Bounding H² instead of H: six Pauli strings on four qubits

Each site has a spin ½ with Pauli matrices X, Y, Z, and a string is a product of these. Enclose the lowest eigenvalue E₀ of
  (a) H = 2X₃ + 2Z₁Z₂ − 2X₁X₄ − Z₂X₃ + 2X₂Z₃ − 3Z₂Z₄
  (b) H = 2X₃ + Z₁Z₂ + 2X₁X₄ + Z₂X₃ − 2X₂Z₃ − Z₂Z₄
  (c) H = −X₃ − Z₁Z₂ − 2X₁X₄ − Z₂X₃ + 2X₂Z₃ + Z₂Z₄

Bounds are rounded outwards (lower ones down, upper ones up). Percentages come from the rounded numbers as printed.

(a) A sum Σ aP of mutually anticommuting strings squares to Σ a², so it is at least −√(Σ a²). Splitting the terms into such groups,
  2X₃ + 2X₂Z₃ ≥ −√(4 + 4) = −2√2
  −2X₁X₄ − 3Z₂Z₄ ≥ −√(4 + 9) = −√13
  2Z₁Z₂ − Z₂X₃ ≥ −3 (term by term)
and E₀ ≥ −3 − 2√2 − √13 ≥ −9.4340.

In H², only commuting pairs leave cross terms:
  2(2X₃)(2Z₁Z₂) = 8Z₁Z₂X₃
  2(2X₃)(−2X₁X₄) = −8X₁X₃X₄
  2(2X₃)(−Z₂X₃) = −4Z₂
  2(2X₃)(−3Z₂Z₄) = −12Z₂X₃Z₄
  2(2Z₁Z₂)(−Z₂X₃) = −4Z₁X₃
  2(2Z₁Z₂)(−3Z₂Z₄) = −12Z₁Z₄
  2(−2X₁X₄)(−Z₂X₃) = 4X₁Z₂X₃X₄
  2(−2X₁X₄)(2X₂Z₃) = −8X₁X₂Z₃X₄
  2(−Z₂X₃)(2X₂Z₃) = −4Y₂Y₃
  2(−Z₂X₃)(−3Z₂Z₄) = 6X₃Z₄
So H² = 26 + 8Z₁Z₂X₃ − 8X₁X₃X₄ − 4Z₂ − 12Z₂X₃Z₄ − 4Z₁X₃ − 12Z₁Z₄ + 4X₁Z₂X₃X₄ − 8X₁X₂Z₃X₄ − 4Y₂Y₃ + 6X₃Z₄.

Grouping again,
  8Z₁Z₂X₃ + 4X₁Z₂X₃X₄ ≤ √(64 + 16) = 4√5
  −4Y₂Y₃ + 6X₃Z₄ ≤ √(16 + 36) = 2√13
  −8X₁X₃X₄ − 8X₁X₂Z₃X₄ − 12Z₂X₃Z₄ ≤ √(64 + 64 + 144) = 4√17
  −4Z₂ − 4Z₁X₃ − 12Z₁Z₄ ≤ 20 (term by term)
Thus H² ≤ 46 + 4√5 + 2√13 + 4√17 and E₀ ≥ −8.8684.

For an upper bound, take these blocks side by side (unnormalized, with Z = 1 on ↑):
  5|↑↓⟩ + |↓↑⟩ on sites 1 and 4, with ⟨Z₁⟩ = 12/13, ⟨Z₄⟩ = −12/13, ⟨X₁X₄⟩ = 5/13
  |↑↑⟩ + |↑↓⟩ − 6|↓↑⟩ + 6|↓↓⟩ on sites 2 and 3, with ⟨Z₂⟩ = ⟨X₃⟩ = −35/37, ⟨X₂Z₃⟩ = −12/37, ⟨Z₂X₃⟩ = 1
A term's mean is the product of its parts' means in the blocks. This gives ⟨H⟩ = 2·(−35/37) + 2·(12/13)·(−35/37) − 2·(5/13) − 1 + 2·(−12/37) − 3·(−35/37)·(−12/13) = −321/37 ≤ −8.6756.

Hence −8.8684 ≤ E₀ ≤ −8.6756, a gap of 2.2% of the trial energy's depth below the spectrum's mean (at 0). Numerically (uncertified) E₀ ≈ −8.7446, so the lower bound has 64% of the slack.

(b) Grouping the terms,
  2X₃ − 2X₂Z₃ ≥ −√(4 + 4) = −2√2
  2X₁X₄ − Z₂Z₄ ≥ −√(4 + 1) = −√5
  Z₁Z₂ + Z₂X₃ ≥ −2 (term by term)
and E₀ ≥ −2 − 2√2 − √5 ≥ −7.0645.

The cross terms are
  2(2X₃)(Z₁Z₂) = 4Z₁Z₂X₃
  2(2X₃)(2X₁X₄) = 8X₁X₃X₄
  2(2X₃)(Z₂X₃) = 4Z₂
  2(2X₃)(−Z₂Z₄) = −4Z₂X₃Z₄
  2(Z₁Z₂)(Z₂X₃) = 2Z₁X₃
  2(Z₁Z₂)(−Z₂Z₄) = −2Z₁Z₄
  2(2X₁X₄)(Z₂X₃) = 4X₁Z₂X₃X₄
  2(2X₁X₄)(−2X₂Z₃) = −8X₁X₂Z₃X₄
  2(Z₂X₃)(−2X₂Z₃) = −4Y₂Y₃
  2(Z₂X₃)(−Z₂Z₄) = −2X₃Z₄
So H² = 15 + 4Z₁Z₂X₃ + 8X₁X₃X₄ + 4Z₂ − 4Z₂X₃Z₄ + 2Z₁X₃ − 2Z₁Z₄ + 4X₁Z₂X₃X₄ − 8X₁X₂Z₃X₄ − 4Y₂Y₃ − 2X₃Z₄.

Grouping again,
  4Z₂ − 4Y₂Y₃ ≤ √(16 + 16) = 4√2
  4Z₁Z₂X₃ + 8X₁X₃X₄ − 8X₁X₂Z₃X₄ ≤ √(16 + 64 + 64) = 12
  4X₁Z₂X₃X₄ − 4Z₂X₃Z₄ ≤ √(16 + 16) = 4√2
  2Z₁X₃ − 2Z₁Z₄ − 2X₃Z₄ ≤ 6 (term by term)
Thus H² ≤ 33 + 8√2 and E₀ ≥ −6.6569.

For an upper bound, take these blocks side by side:
  |↑↓⟩ − 2|↓↑⟩ on sites 1 and 4, with ⟨Z₁⟩ = −3/5, ⟨Z₄⟩ = 3/5, ⟨X₁X₄⟩ = −4/5
  4|↑↑⟩ − 4|↑↓⟩ + |↓↑⟩ + |↓↓⟩ on sites 2 and 3, with ⟨Z₂⟩ = 15/17, ⟨X₃⟩ = −15/17, ⟨X₂Z₃⟩ = 8/17, ⟨Z₂X₃⟩ = −1
This gives ⟨H⟩ = 2·(−15/17) + (−3/5)·(15/17) + 2·(−4/5) − 1 − 2·(8/17) − (15/17)·(3/5) = −541/85 ≤ −6.3647.

Hence −6.6569 ≤ E₀ ≤ −6.3647, a gap of 4.6% of the trial energy's depth below the spectrum's mean (at 0). Numerically E₀ ≈ −6.4641, so the lower bound has 66% of the slack.

(c) Grouping the terms,
  −X₃ + 2X₂Z₃ ≥ −√(1 + 4) = −√5
  −2X₁X₄ + Z₂Z₄ ≥ −√(4 + 1) = −√5
  −Z₁Z₂ − Z₂X₃ ≥ −2 (term by term)
and E₀ ≥ −2 − 2√5 ≥ −6.4722.

The cross terms are
  2(−X₃)(−Z₁Z₂) = 2Z₁Z₂X₃
  2(−X₃)(−2X₁X₄) = 4X₁X₃X₄
  2(−X₃)(−Z₂X₃) = 2Z₂
  2(−X₃)(Z₂Z₄) = −2Z₂X₃Z₄
  2(−Z₁Z₂)(−Z₂X₃) = 2Z₁X₃
  2(−Z₁Z₂)(Z₂Z₄) = −2Z₁Z₄
  2(−2X₁X₄)(−Z₂X₃) = 4X₁Z₂X₃X₄
  2(−2X₁X₄)(2X₂Z₃) = −8X₁X₂Z₃X₄
  2(−Z₂X₃)(2X₂Z₃) = −4Y₂Y₃
  2(−Z₂X₃)(Z₂Z₄) = −2X₃Z₄
So H² = 12 + 2Z₁Z₂X₃ + 4X₁X₃X₄ + 2Z₂ − 2Z₂X₃Z₄ + 2Z₁X₃ − 2Z₁Z₄ + 4X₁Z₂X₃X₄ − 8X₁X₂Z₃X₄ − 4Y₂Y₃ − 2X₃Z₄.

Grouping again,
  2Z₁Z₂X₃ + 4X₁X₃X₄ − 8X₁X₂Z₃X₄ ≤ √(4 + 16 + 64) = 2√21
  −4Y₂Y₃ − 2X₃Z₄ ≤ √(16 + 4) = 2√5
  4X₁Z₂X₃X₄ − 2Z₂X₃Z₄ ≤ √(16 + 4) = 2√5
  2Z₂ + 2Z₁X₃ − 2Z₁Z₄ ≤ 6 (term by term)
Thus H² ≤ 18 + 4√5 + 2√21 and E₀ ≥ −6.0092.

For an upper bound, take these blocks side by side:
  2|↑↓⟩ + |↓↑⟩ on sites 1 and 4, with ⟨Z₁⟩ = 3/5, ⟨Z₄⟩ = −3/5, ⟨X₁X₄⟩ = 4/5
  5|↑↑⟩ + 5|↑↓⟩ − 2|↓↑⟩ + 2|↓↓⟩ on sites 2 and 3, with ⟨Z₂⟩ = ⟨X₃⟩ = 21/29, ⟨X₂Z₃⟩ = −20/29, ⟨Z₂X₃⟩ = 1
This gives ⟨H⟩ = −21/29 − (3/5)·(21/29) − 2·(4/5) − 1 + 2·(−20/29) + (21/29)·(−3/5) = −808/145 ≤ −5.5724.

Hence −6.0092 ≤ E₀ ≤ −5.5724, a gap of 7.8% of the trial energy's depth below the spectrum's mean (at 0). Numerically E₀ ≈ −5.7747, so the lower bound has 54% of the slack.